Weighted clusters for the spin-1/2 Heisenberg model on a three-coordinated tetragonal net, J = (0.6, 1)

Spins 1/2 sit on an infinite three-coordinated tetragonal net. Its 3D cell has eight sites (A1 to A8), and A5(0,−1,0) is A5 shifted by (0,−1,0) cells. Each cell's twelve bonds form two symmetry classes:
class 1, J₁ = 0.6: A1–A8, A2–A3, A4–A5, A6–A7 (making dimers)
class 2, J₂ = 1: A1–A2, A1–A6, A2–A4, A3–A5(0,−1,0), A3–A8(−1,0,0), A4–A6(0,0,−1), A5–A7(−1,0,0), A7–A8(0,1,1) (making chains)
H = Σ J Sᵢ·Sⱼ counts each bond once, with ħ = 1. Bound the ground-state energy per site, e.

Bounds are rounded outwards (lower ones down, upper ones up). Unless stated otherwise, gaps and percentages come from the printed numbers.

Let c₁, c₂ be the means of ⟨S·S⟩ over each class. Then e = 0.3 c₁ + c₂. Adding angular momenta shows 2c₂ ≥ −1 on a two-arm star (A1, A2, A6) and c₁ + 2c₂ ≥ −5/4 on a three-arm star (A1, A2, A6, A8). Multiplying by 0.2 and 0.3 and summing gives e ≥ −0.5750.

Any state bounds e from above. These repeat a unit along the given cell vectors, perhaps with commuting or disjoint gates on top, so that interval arithmetic can evaluate them on the infinite lattice.
optimized unit | repeated by | e ≤
eight unentangled spins | (1,0,0) (0,1,0) (0,0,1) | −0.325 + 10⁻⁶
eight spins with 12 commuting gates exp(−iθSᶻSᶻ), one a bond, in local axes | (1,0,0) (0,1,0) (0,0,1) | −0.4601
two 12-site clusters | (1,1,−1) (1,0,0) (1,−1,−2) | −0.4523
one 16-site cluster joined by four 4-site gates | (1,0,0) (1,−1,−2) (0,1,0) | −0.4764

For Anderson's cluster bound, spread one cell's total couplings, 2.4 for c₁ and 8 for c₂, over the matching terms in a cluster, to make an operator W. Averaged over its symmetry copies, ⟨W⟩ = 8e in the ground state, so e ≥ λ/8 for its lowest eigenvalue λ. The weights can be tuned, and other terms added with weights that cancel over equivalent places, since neither changes that average. These are six of 48 clusters tried with tuned weights, each the best trade-off of bound and simplicity in its size range, except III, picked as a weaker contrast:
I, A1 with its three neighbours and two further sites: A1, A8, A2, A6, A4, A4(0,0,1)
II, A1 with its three neighbours and four further sites: A1, A8, A2, A6, A3, A7, A4, A4(0,0,1)
III, an octagon: A1, A6, A7, A5(1,0,0), A4(1,0,0), A2(1,0,0), A3(1,0,0), A8
IV, A1 with its three neighbours and six further sites: A1, A8, A2, A6, A3, A7, A3(1,0,0), A7(0,−1,−1), A4, A4(0,0,1)
V, A1 with its three neighbours and eight further sites: A1, A8, A2, A6, A3, A7, A3(1,0,0), A7(0,−1,−1), A4, A4(0,0,1), A2(0,0,1), A6(0,0,−1)
VI, a decagon with six of its ten neighbours: A1, A2, A4, A6(0,0,−1), A7(0,0,−1), A8(0,1,0), A3(1,1,0), A5(1,0,0), A7, A6, A3, A2(1,1,0), A1(0,0,−1), A4(0,0,1), A5(1,0,−1), A8(0,1,1)

The table has certified lower bounds on e, with the number of free weights in brackets. The gap is from a row's best bound to the best trial state's energy, relative to that energy's magnitude, 0.4764.
cluster | sites | bonds by class | equal weights | tuned weights | added pair terms | added four-site terms | gap | seconds
I | 6 | 1+4 | −0.6508 | −0.5505 (1) | −0.5505 (2) | none free | 16% | <0.1
II | 8 | 3+4 | −0.5521 | −0.5266 (2) | −0.5177 (6) | −0.5174 (24) | 8.6% | 0.3
III | 8 | 4+4 | −0.7593 | none free | none free | none free | 59% | 0.1
IV | 10 | 3+6 | −0.5380 | −0.5164 (3) | −0.5068 (9) | −0.5063 (35) | 6.3% | 0.8
V | 12 | 3+8 | −0.5673 | −0.5133 (4) | −0.5061 (15) | not run | 6.2% | 0.8
VI | 16 | 4+12 | −0.5334 | −0.5183 (3) | −0.5063 (12) | not run | 6.3% | 24
On V, tuned weights close 59% of the gap from −0.5673 and added pair terms 7.9%. The 6 sites of I beat the 8 of III by 0.2088.

Number the sites of V from 1 to 12. Each row's terms share its weight evenly.
for | terms | equal weight | mean in a ground state of that W | tuned weight
c₁ | 1–2 | 0.8 | −0.225 | 1.3
c₁ | 3–5, 4–6 | 1.6 | −0.517 | 1.1
c₂ | 1–3, 1–4 | 2 | −0.363 | 4.5
c₂ | 2–7, 2–8 | 2 | −0.474 | 1
c₂ | 3–9, 4–10 | 2 | −0.252 | 2.1
c₂ | 9–12, 10–11 | 2 | −0.676 | 0.4
Equal weights let c₂ be −0.676 on 9–12 but −0.252 on the equivalent 3–9. Tuning gives these two terms the weights 0.20 and 1.1, and both means become −0.429 in a mixture of the tuned W's lowest states. For total Sᶻ = 0, 1, 2, 3, 4, W's lowest levels are −4.1062, −4.1062, −4.0228, −3.8903, −2.9412, and no other sector goes below the least of them. With these rounded weights, interval Cholesky factorization proves W ≥ −4.1062, so e ≥ −0.5133.

That optimum still tells apart operators that the lattice makes equivalent. Added terms equalize the sets (a), (b) and (c) in turn, each the best of up to four tried, using seven of the eleven further free weights.
set | added terms | mean just before its turn | weight
(a) | S·S on 1–5, 1–6 | 0.171 | −0.3
(a) | S·S on 1–7, 1–8 | 0.164 | −0.743
(a) | S·S on 2–3, 2–4 | 0.172 | 0.072
(a) | S·S on 5–9, 6–10 | 0.228 | 0.971
(b) | S·S on 1–9, 1–10 | 0.203 | −0.115
(b) | S·S on 3–4 | 0.203 | 0.03
(b) | S·S on 3–12, 4–11 | 0.198 | −0.33
(b) | S·S on 7–8 | 0.250 | 0.415
(c) | S·S on 2–11, 2–12 | 0.202 | 0.119
(c) | S·S on 5–10, 6–9 | 0.169 | −0.119
The six earlier weights are now 1.021, 1.379, 4.916, 0.845, 2.151, 0.088. With this rounding, W ≥ −4.0510, so e ≥ −0.5064, a gain of 0.0069. With unrounded weights, the three steps bring 66%, 30% and 4% of the gain. The table's −0.5061 comes from a separate certificate, with all 15 free weights tuned to seven decimals.

The best lower bound is the table's entry for V with added pair terms, whose certificate isn't printed. So −0.5061 ≤ e ≤ −0.4764, which is 0.1514 to 0.1811 below the unentangled state's −0.325. Quantum Monte Carlo on 768 sites at temperature 1/40 gives an uncertified −0.4812 ± 0.0001, 84% of the way from the lower bound to the upper.
uncertified mean | optimum of cluster V | best trial state | difference × coefficient in e
c₁ | −0.2569 | −0.2314 | 0.0077
c₂ | −0.4290 | −0.4070 | 0.0220
The last column adds up to 0.0297, which is cluster V's gap.

Retuning cluster V, without added terms, at other values of J₁ gives these bounds, beside its uncertified means:
J₁ | e ≥ | c₁ | c₂
0 | −0.4564 | −0.01 | −0.46
0.2 | −0.4685 | −0.17 | −0.45
0.4 | −0.4881 | −0.22 | −0.44
0.8 | −0.5441 | −0.34 | −0.41
1 | −0.5806 | −0.39 | −0.38
1.4 | −0.6704 | −0.50 | −0.32
Used as a trial state at another J₁, the original ground state has energy e + (0.5 c₁)(J₁ − 0.6), which can't be below that row's bound. Since e ≤ −0.4764, J₁ = 1.4 gives c₁ ≥ (−0.6704 + 0.4764)/0.4 ≥ −0.485 and J₁ = 0 gives c₁ ≤ (−0.4564 + 0.4764)/(−0.3) ≤ −0.066.